OHe⁹⁺ at a bond length of 0.25: bounding the mean inverse distance from the nucleus of charge 8 from both sides by a moment bootstrap

An electron moves around two fixed nuclei on the z axis: A, of charge 8, at z = −0.125, and B, of charge 2, at z = 0.125. Its distances are a from A and b from B. E is the ground-state energy. In atomic units, without the constant Coulomb energy between A and B,
  H = −∇²/2 + V, with V = −8/a − 2/b.
Take it as known from a trial state that E ≤ −39.8701. The trial state's other means are not bounds, however. The task is to bound the mean inverse distance from the nucleus of charge 8 in the exact state, without a basis set.

The configurations are |a − b| ≤ 0.25 ≤ a + b. Let c = (a² + b² − 0.0625)/(2ab), the cosine of the angle between the directions to A and B. The lowest state is unique and has no nodes, so it is a function of a and b. With Δ = ∇²,
  |∇a|² = 1, |∇b|² = 1, ∇a·∇b = c, Δa = 2/a, Δb = 2/b.
The quantity to bound is the mean of O = 1/a. In the trial state, which comes from a large variational calculation, this mean is about 8.11 (computed).

Let ψ be the lowest state, ⟨X⟩ the mean of X with weight |ψ|², and g = ∇ ln ψ. For any function f, ⟨f(H − E)⟩ = 0, which after integrating by parts reads
  ⟨f|g|²/2 + f(V − E) − Δf/4⟩ = 0.
For any vector field Y, integrating by parts gives
  ⟨Y·g + div Y/2⟩ = 0,
where div(h∇v) = ∇h·∇v + hΔv. Here Y and ∇f must stay bounded near the charges, have no jumps, and grow at most like a power, so that no boundary term is left. The bootstrap keeps a few of these identities, forgets that they come from a wave function, and allows any probability distribution of the configuration and of g that satisfies them. The bound is the most extreme mean of any allowed distribution. An identity that this distribution already satisfies can't improve it alone. One that it violates may not either, if other distributions tie with it. To prove a bound, add the identities with multipliers, so that f and Y become sums. Completing the square in g gives
  ⟨f(V − E) − Δf/4 + div Y/2 − |Y|²/(2f)⟩ ≤ 0, provided that f ≥ 0.
As f ≥ 0, this stays true with E raised to −39.8701. Call the function in these brackets U. Then if O + U ≥ C everywhere, ⟨O⟩ ≥ C, and if O − U ≤ C everywhere, ⟨O⟩ ≤ C. “Proved” means that this was verified rigorously for all configurations by Bernstein subdivision. Proved bounds are rounded outwards. Limits are for ε → 0⁺, and a vanishing probability can still add to a mean that is large there. The distributions are rounded, so they meet even the kept identities only to within about 3% of their terms.

Each round scans a list of 27 simple identities (28 for the upper bound) for single additions, taking each f with its matching Y. It also looks for groups, by adding all the identities up to some degree and, if they gain, dropping the least useful in turn. It sets aside additions that gain too little, are numerically doubtful, or would bring more than 6 new identities or 14 in all. Of the rest it keeps the one with the largest estimate of ln(old gap/new gap)/(n + 1), even if another has a better bound. Here n is the number of identities added, and the gap is to the trial state's mean of O. Any other additions shown are picked afterwards, and only if their bounds are worse and don't nearly tie. The tests on the distributions also come afterwards, and play no part in the choice.

First the lower bound. Start with (1), (2) and (3):
  (1) f = 1: ⟨|g|²⟩/2 − 8⟨1/a⟩ − 2⟨1/b⟩ − E = 0.
  (2) Y = ∇a: ⟨∇a·g⟩ + ⟨1/a⟩ = 0.
  (3) Y = ∇b: ⟨∇b·g⟩ + ⟨1/b⟩ = 0.
With f = 0.2 and Y = 0.6∇a + 0.4∇b, ⟨O⟩ ≥ 5.4 is proved.

Round 1. Some of the candidate identities:
  (4) f = ab: ⟨ab|g|²⟩/2 − ⟨a/b⟩/2 − ⟨b/a⟩/2 − 2⟨a⟩ − 8⟨b⟩ − ⟨c⟩/2 − E⟨ab⟩ = 0.
  (5) Y = ab∇a: ⟨ab∇a·g⟩ + 3⟨b⟩/2 + ⟨ac⟩/2 = 0.
  (6) Y = ab∇b: ⟨ab∇b·g⟩ + 3⟨a⟩/2 + ⟨bc⟩/2 = 0.
  (7) f = a: ⟨a|g|²⟩/2 − ⟨1/a⟩/2 − 8 − 2⟨a/b⟩ − E⟨a⟩ = 0.
  (8) Y = a∇a: ⟨a∇a·g⟩ + 3/2 = 0.
  (9) Y = a∇b: ⟨a∇b·g⟩ + ⟨a/b⟩ + ⟨c⟩/2 = 0.
  (10) f = b: ⟨b|g|²⟩/2 − ⟨1/b⟩/2 − 2 − 8⟨b/a⟩ − E⟨b⟩ = 0.
  (11) Y = b∇a: ⟨b∇a·g⟩ + ⟨b/a⟩ + ⟨c⟩/2 = 0.
  (12) Y = b∇b: ⟨b∇b·g⟩ + 3/2 = 0.
  (13) f = a²: ⟨a²|g|²⟩/2 − 3/2 − 2⟨a²/b⟩ − 8⟨a⟩ − E⟨a²⟩ = 0.
  (14) Y = a²∇a: ⟨a²∇a·g⟩ + 2⟨a⟩ = 0.
  (15) Y = a²∇b: ⟨a²∇b·g⟩ + ⟨a²/b⟩ + ⟨ac⟩ = 0.
Adding identities to those kept so far would give (computed):
  (4), (5) and (6): no gain (meaning under about 1% of what is left to gain)
  (7), (8) and (9): ⟨O⟩ ≥ 6.88
  (7), (10), (11) and (12): ⟨O⟩ ≥ 7.28
  (13), (14) and (15): ⟨O⟩ ≥ 6.04
Keep (7), (10), (11) and (12). Leaving one of them out would give, for example (computed):
  (7), (10) and (11) alone: ⟨O⟩ ≥ 6.63
  (10), (11) and (12) alone: ⟨O⟩ ≥ 6.41
With f = 0.39 + 0.1a + 1.14b and Y = (1.46 + 12b)∇a + (1.53 − b)∇b, ⟨O⟩ ≥ 7.25 is proved.
The allowed distribution with the smallest ⟨O⟩ is about this one (computed), which no wave function has:
  probability 0.603 at a = 0.136, b = 0.284 (on the side of A), with g = −6.69∇a − 1.7∇b
  probability 0.22 at a = 0.31, b = 0.1 (on the side of B), with g = −4.97∇a − 2.67∇b
  probability 0.097 at a = 0.45, b = 0.7 (on the axis, on the side of A), with g = −8∇a − 0.67∇b
  probability 0.08 at a = 0.0415, b = 0.2085 (between A and B, on the side of A), with g = −6.27∇a − 2.09∇b

Round 2. Some of the candidate identities, tested on this distribution with E = −39.8701:
  (13) as above.
    Here the left side is 1.60 − 1.50 − 0.56 − 1.58 + 2.08 ≈ 0.04.
  (14) as above.
    Here the left side is −0.399 + 0.394 ≈ −0.005.
  (15) as above.
    Here the left side is −0.354 + 0.279 + 0.127 ≈ 0.052.
  (9) as above.
    Here the left side is −1.18 + 1.05 + 0.23 ≈ 0.10.
  (8) as above.
    Here the left side is −1.47 + 1.50 ≈ 0.03.
Adding identities to those kept so far would give (computed):
  (13), (14) and (15): ⟨O⟩ ≥ 7.46
  (9): ⟨O⟩ ≥ 7.30
  (8): no gain
Keep (13), (14) and (15). Leaving one of them out would give, for example (computed):
  (13) and (14) alone: no gain
  (13) and (15) alone: ⟨O⟩ ≥ 7.39
With f = 0.531 − 0.34a + 0.803b + 2.3a² and Y = (2.94 + 7b + 10a²)∇a + (0.97 − 0.4b + 10a²)∇b, ⟨O⟩ ≥ 7.43 is proved.
The allowed distribution with the smallest ⟨O⟩ is about this one (computed), which no wave function has:
  probability 0.729 at a = 0.15, b = 0.25 (on the side of A), with g = −6.71∇a − 1.5∇b
  probability 0.12 at a = 0.42, b = 0.67 (on the axis, on the side of A), with g = −7.05∇a − 1.9∇b
  probability 0.073 at a = 0.326, b = 0.076 (on the axis, on the side of B), with g = −6.25∇a − 2.76∇b
  probability 0.052 at a = 0.027, b = 0.277 (on the axis, on the side of A), with g = −6.55∇a − 1.2∇b
  probability 0.026 at a = 0.165, b = 0.085 (between A and B, on the side of B), with g = −6.28∇a − 1.99∇b

Round 3. Some of the candidate identities, tested on this distribution with E = −39.8701:
  (9) as above.
    Here the left side is −1.04 + 0.88 + 0.22 ≈ 0.06.
  (8) as above.
    Here the left side is −1.48 + 1.50 ≈ 0.02.
  (4) as above.
    Here the left side is 2.17 − 0.44 − 0.99 − 0.38 − 2.28 − 0.22 + 2.54 ≈ 0.40.
  (5) as above.
    Here the left side is −0.519 + 0.427 + 0.052 ≈ −0.040.
  (6) as above.
    Here the left side is −0.416 + 0.284 + 0.076 ≈ −0.056.
Adding identities to those kept so far would give (computed):
  (9): ⟨O⟩ ≥ 7.57
  (8): ⟨O⟩ ≥ 7.69
  (4), (5) and (6): ⟨O⟩ ≥ 7.59
  (8) and (9): ⟨O⟩ ≥ 7.79
Keep (8) and (9). With f = 0.001 + 1.75a + 0.03b and Y = (0.07 + 15a − 0.5b − 10a²)∇a + (0.01 + 1.1a − 0.2b + 10a²)∇b, ⟨O⟩ ≥ 7.77 is proved.
One more round was tried, but did not end in a better proved bound.

Now the upper bound. Start with (1), (2) and (3).
With f = 0.2 and Y = 2.6∇a + 0.4∇b, ⟨O⟩ ≤ 14.6 is proved.
The allowed distribution with the largest ⟨O⟩ is about this one (computed), which no wave function has:
  probability 1 at a = 0.2, b = 0.45 (on the axis, on the side of A), with g = −13∇a − 2∇b
  probability 12ε at a = 0.25 + ε, b = ε (at B), with g = −13∇a − 2∇b
  probability 9.5ε at a = ε, b = 0.25 + ε (at A), with g = −13∇a − 2∇b

Round 1. Some of the candidate identities, tested on this distribution with E = −39.8701:
  (10) as above.
    Here the left side is 50.6 − 7.1 − 2.0 − 37.0 + 17.9 ≈ 22.4.
  (11) as above.
    Here the left side is −6.75 + 4.63 + 0.50 ≈ −1.62.
  (7) as above.
    Here the left side is 22.5 − 7.3 − 8.0 − 6.9 + 8.0 ≈ 8.3.
  (8) as above.
    Here the left side is −3.00 + 1.50 ≈ −1.50.
  (9) as above.
    Here the left side is −3.00 + 3.44 + 0.50 ≈ 0.94.
  (16) f = b²: ⟨b²|g|²⟩/2 − 3/2 − 8⟨b²/a⟩ − 2⟨b⟩ − E⟨b²⟩ = 0.
    Here the left side is 22.8 − 1.5 − 12.9 − 0.9 + 8.1 ≈ 15.6.
  (17) Y = b²∇a: ⟨b²∇a·g⟩ + ⟨b²/a⟩ + ⟨bc⟩ = 0.
    Here the left side is −3.04 + 1.61 + 0.45 ≈ −0.98.
  (18) Y = b²∇b: ⟨b²∇b·g⟩ + 2⟨b⟩ = 0.
    Here the left side is −3.04 + 0.90 ≈ −2.14.
Adding identities to those kept so far would give (computed):
  (7), (8), (10) and (11): ⟨O⟩ ≤ 9.0
  (7), (8) and (9): ⟨O⟩ ≤ 10.8
  (16), (17) and (18): ⟨O⟩ ≤ 11.6
Keep (7), (8), (10) and (11). Leaving one of them out would give, for example (computed):
  (7), (10) and (11) alone: ⟨O⟩ ≤ 10.6
  (8), (10) and (11) alone: ⟨O⟩ ≤ 10.3
With f = 0.353 − 1.1a + 1.1b and Y = (3.05 − 10a + 10b)∇a + 0.78∇b, ⟨O⟩ ≤ 9.05 is proved.
The allowed distribution with the largest ⟨O⟩ is about this one (computed), which no wave function has:
  probability 0.689 at a = 0.092, b = 0.342 (on the axis, on the side of A), with g = −8.84∇a − 1.2∇b
  probability 0.27 at a = 0.184, b = 0.067 (on the side of B), with g = −8.38∇a − 3.48∇b
  probability 0.041 at a = 0.4, b = 0.15 (on the axis, on the side of B), with g = −7.05∇a − 10∇b
  probability 0.027ε at a = 1/ε, b = 1/ε + 0.25 (far away, on the axis, on the side of A), with g = −8.84∇a − 1.2∇b

Round 2. Some of the candidate identities, tested on this distribution with E = −39.8701:
  (9) as above.
    Here the left side is −0.95 + 1.04 + 0.23 ≈ 0.32.
  (4) as above.
    Here the left side tends to +∞.
  (5) as above.
    Here the left side tends to −∞.
  (6) as above.
    Here the left side tends to −∞.
  (13) as above.
    Here the left side tends to +∞.
  (14) as above.
    Here the left side tends to −∞.
  (15) as above.
    Here the left side tends to −∞.
  (19) f = ab²: ⟨ab²|g|²⟩/2 − 3⟨a⟩/2 − ⟨b²/a⟩/2 − 2⟨ab⟩ − 8⟨b²⟩ − ⟨bc⟩ − E⟨ab²⟩ = 0.
    Here the left side tends to +∞.
  (20) Y = ab²∇a: ⟨ab²∇a·g⟩ + 3⟨b²⟩/2 + ⟨abc⟩ = 0.
    Here the left side tends to −∞.
  (21) Y = ab²∇b: ⟨ab²∇b·g⟩ + 2⟨ab⟩ + ⟨b²c⟩/2 = 0.
    Here the left side tends to −∞.
Adding identities to those kept so far would give (computed):
  (9): ⟨O⟩ ≤ 8.94
  (4), (5) and (6): ⟨O⟩ ≤ 8.78
  (13), (14) and (15): ⟨O⟩ ≤ 8.67
  (19), (20) and (21): ⟨O⟩ ≤ 8.73
Keep (13), (14) and (15). Leaving one of them out would give, for example (computed):
  (13) and (14) alone: ⟨O⟩ ≤ 8.70
  (13) and (15) alone: ⟨O⟩ ≤ 8.68
With f = 0.58 − 2.04a + 0.73b + 1.4a² and Y = (4.6 − 15a + 6b + 6a²)∇a + (0.61 + 3a²)∇b, ⟨O⟩ ≤ 8.7 is proved.
The allowed distribution with the largest ⟨O⟩ is about this one (computed), which no wave function has:
  probability 0.502 at a = 0.183, b = 0.433 (on the axis, on the side of A), with g = −8.17∇a − 1.2∇b
  probability 0.29 at a = 0.16, b = 0.09 (between A and B, on the side of B), with g = −8.15∇a − 1.9∇b
  probability 0.16 at a = 0.041, b = 0.291 (on the axis, on the side of A), with g = −8.07∇a − 0.86∇b
  probability 0.048 at a = 0.412, b = 0.172 (on the side of B), with g = −4.58∇a − 10.9∇b

Round 3. Some of the candidate identities, tested on this distribution with E = −39.8701:
  (17) as above.
    Here the left side is −1.04 + 0.86 + 0.25 ≈ 0.07.
  (5) as above.
    Here the left side is −0.467 + 0.447 + 0.036 ≈ 0.016.
  (12) as above.
    Here the left side is −2.42 + 1.50 ≈ −0.92.
Adding identities to those kept so far would give (computed):
  (17): ⟨O⟩ ≤ 8.60
  (5): ⟨O⟩ ≤ 8.66
  (12): ⟨O⟩ ≤ 8.34
Keep (12). With f = 0.7651 − 2.67a + 0.46b + 2a² and Y = (5.46 − 20a + 5b + 15a²)∇a + (0.737 − 0.7b − 0.9a²)∇b, ⟨O⟩ ≤ 8.35 is proved.
The allowed distribution with the largest ⟨O⟩ is about this one (computed), which no wave function has:
  probability 0.68 at a = 0.13, b = 0.253 (on the side of A), with g = −7.71∇a − 0.96∇b
  probability 0.24 at a = 0.3, b = 0.42 (on the side of A), with g = −8.63∇a − 1.1∇b
  probability 0.049 at a = 0.022, b = 0.272 (on the axis, on the side of A), with g = −7.67∇a − 0.66∇b
  probability 0.022 at a = 0.23, b = 0.02 (between A and B, on the side of B), with g = −6.59∇a − 2.54∇b
  probability 0.009 at a = 0.52, b = 0.27 (on the axis, on the side of B), with g = −11.2∇a − 7.31∇b

Round 4. Some of the candidate identities, tested on this distribution with E = −39.8701:
  (17) as above.
    Here the left side is −0.793 + 0.642 + 0.145 ≈ −0.006.
  (16) as above.
    Here the left side is 3.57 − 1.50 − 5.14 − 0.58 + 3.59 ≈ −0.06.
  (18) as above.
    Here the left side is −0.520 + 0.578 ≈ 0.058.
Adding identities to those kept so far would give (computed):
  (17): no gain
  (16), (17) and (18): ⟨O⟩ ≤ 8.221
  (18): ⟨O⟩ ≤ 8.312
Keep (16), (17) and (18). Leaving one of them out would give, for example (computed):
  (16) and (17) alone: ⟨O⟩ ≤ 8.281
  (16) and (18) alone: ⟨O⟩ ≤ 8.261
With f = 0.9017 − 2.573a + 0.56b + 1.5a² − 0.3b² and Y = (6.236 − 20a + 8.2b + 13a² − 6b²)∇a + (1.119 − 2.5b − 2a² + 2.3b²)∇b, ⟨O⟩ ≤ 8.226 is proved.

Together, 7.77 ≤ ⟨O⟩ ≤ 8.226.